Three-photon Rabi model with a Kerr term: can a converged truncation be trusted?

A doublet (σz = ±1, σ₊ = σ₋† = |↑⟩⟨↓|) couples to an untruncated oscillator a. In units of a's quantum,
H = a†a + σz + 0.00128a†²a² + 0.04(a³ + a†³)(σ₊ + σ₋).
Among the states that H connects to |1,↓⟩ (one quantum), the lowest level seems to settle when a few are kept. Is that plateau the sector's ground energy?

Bounds are rounded outwards (lower ones down, upper ones up). Gaps and percentages come from the printed numbers.

a³σ₊ annihilates |1,↓⟩, and a†³σ₊ and a†³σ₋ alternately generate |1,↓⟩, |4,↑⟩, |7,↓⟩, |10,↑⟩, |13,↓⟩, …. In this chain d(n) = ⟨n|H|n⟩ and β(n) = ⟨n−1|H|n⟩², counting sites from 0.
|6j+1,↓⟩: d(2j) = (6j+1) − 1 + 0.00128(6j+1)(6j) = 0.04608j² + 6.00768j, β(2j) = 0.0016(6j+1)(6j)(6j−1).
|6j+4,↑⟩: d(2j+1) = (6j+4) + 1 + 0.00128(6j+4)(6j+3) = 0.04608j² + 6.05376j + 5.01536, β(2j+1) = 0.0016(6j+4)(6j+3)(6j+2).
Thus d = 0, 5.01536, 6.05376, 11.1152, 12.19968, 17.3072, 18.43776, 23.59136, … and β = 0, 0.0384, 0.336, 1.152, 2.7456, 5.376, 9.3024, 14.784, ….

Cut after sites 1, 2, 3, 4, 6 and 8, the chain gives the upper bounds −0.00764482, −0.00773000, −0.00773149, −0.00773152, −0.00773153 and −0.00773153.

Further along, a flat wave of alternating sign has about this energy:
n | (d(n) + d(n+1))/2 | β(n+1) | β(n+2) | mean d minus both √β
2 | 8.58448 | 1.152 | 2.7456 | 5.85
4 | 14.75344 | 5.376 | 9.3024 | 9.38
10 | 33.81328 | 57.4464 | 74.592 | 17.6
20 | 67.42288 | 399.9744 | 459.888 | 26.0
40 | 141.55408 | 2977.1904 | 3200.4 | 30.4
100 | 419.24368 | 44508.5184 | 45843.696 | −5.84
200 | 1066.37968 | 350808.9984 | 356071.056 | −123
400 | 3051.85168 | 2785585.9584 | 2806477.776 | −292
1000 | 14537.86768 | 43329724.8384 | 43459713.936 | 1363

For any weight q > 0, a link can lower the energy by at most qψ(n)² + (β/q)ψ(n−1)², by a completed square. So H ≥ diag R, with R(n) = d(n) − q(n) − β(n+1)/q(n+1) and q(0) = 0. The weights q(2j) = 0.001(6j+1)(6j) and q(2j+1) = 0.001(6j+4)(6j+3) give
R(2j) = 0.04608j² + 6.00768j − 0.001(6j+1)(6j) − 1.6(6j+2) = 0.01008j² − 3.59832j − 3.2,
R(2j+1) = 0.04608j² + 6.05376j + 5.01536 − 0.001(6j+4)(6j+3) − 1.6(6j+5) = 0.01008j² − 3.58824j − 2.99664.
So the lowest energy is E ≥ R(356) = −324.32624.

Now keep up to 515 sites exact. Positive Schur pivots on those sites prove each lower bound. With S = d(0) − E ≈ 288:
last site kept | lower (pivots) | upper (chain cut there) | gap/S | time
64 | −325 (tail) | 0 | 1.1 | 10 ms
124 | −325 (tail) | −12 | 1.1 | 20 ms
207 | −325 (tail) | −104 | 0.77 | 30 ms
302 | −325 (tail) | −206 | 0.41 | 30 ms
404 | −318.6 | −274.1 | 0.15 | 30 ms
514 | −287.6547 | −287.6522 | 8.7e-6 | 40 ms
(tail): set by the least R further out.

So the plateau is misleading: E lies at least 287.64 below −0.00773153. The last trial state peaks on site 432, |1297,↓⟩, with ⟨a†a⟩ ≈ 1300 and ⟨σz⟩ ≈ −3e-4, where the chain cut after site 8 has ⟨a†a⟩ ≈ 1.00 and ⟨σz⟩ ≈ −0.997 (uncertified). The first bound is short by 13% of S.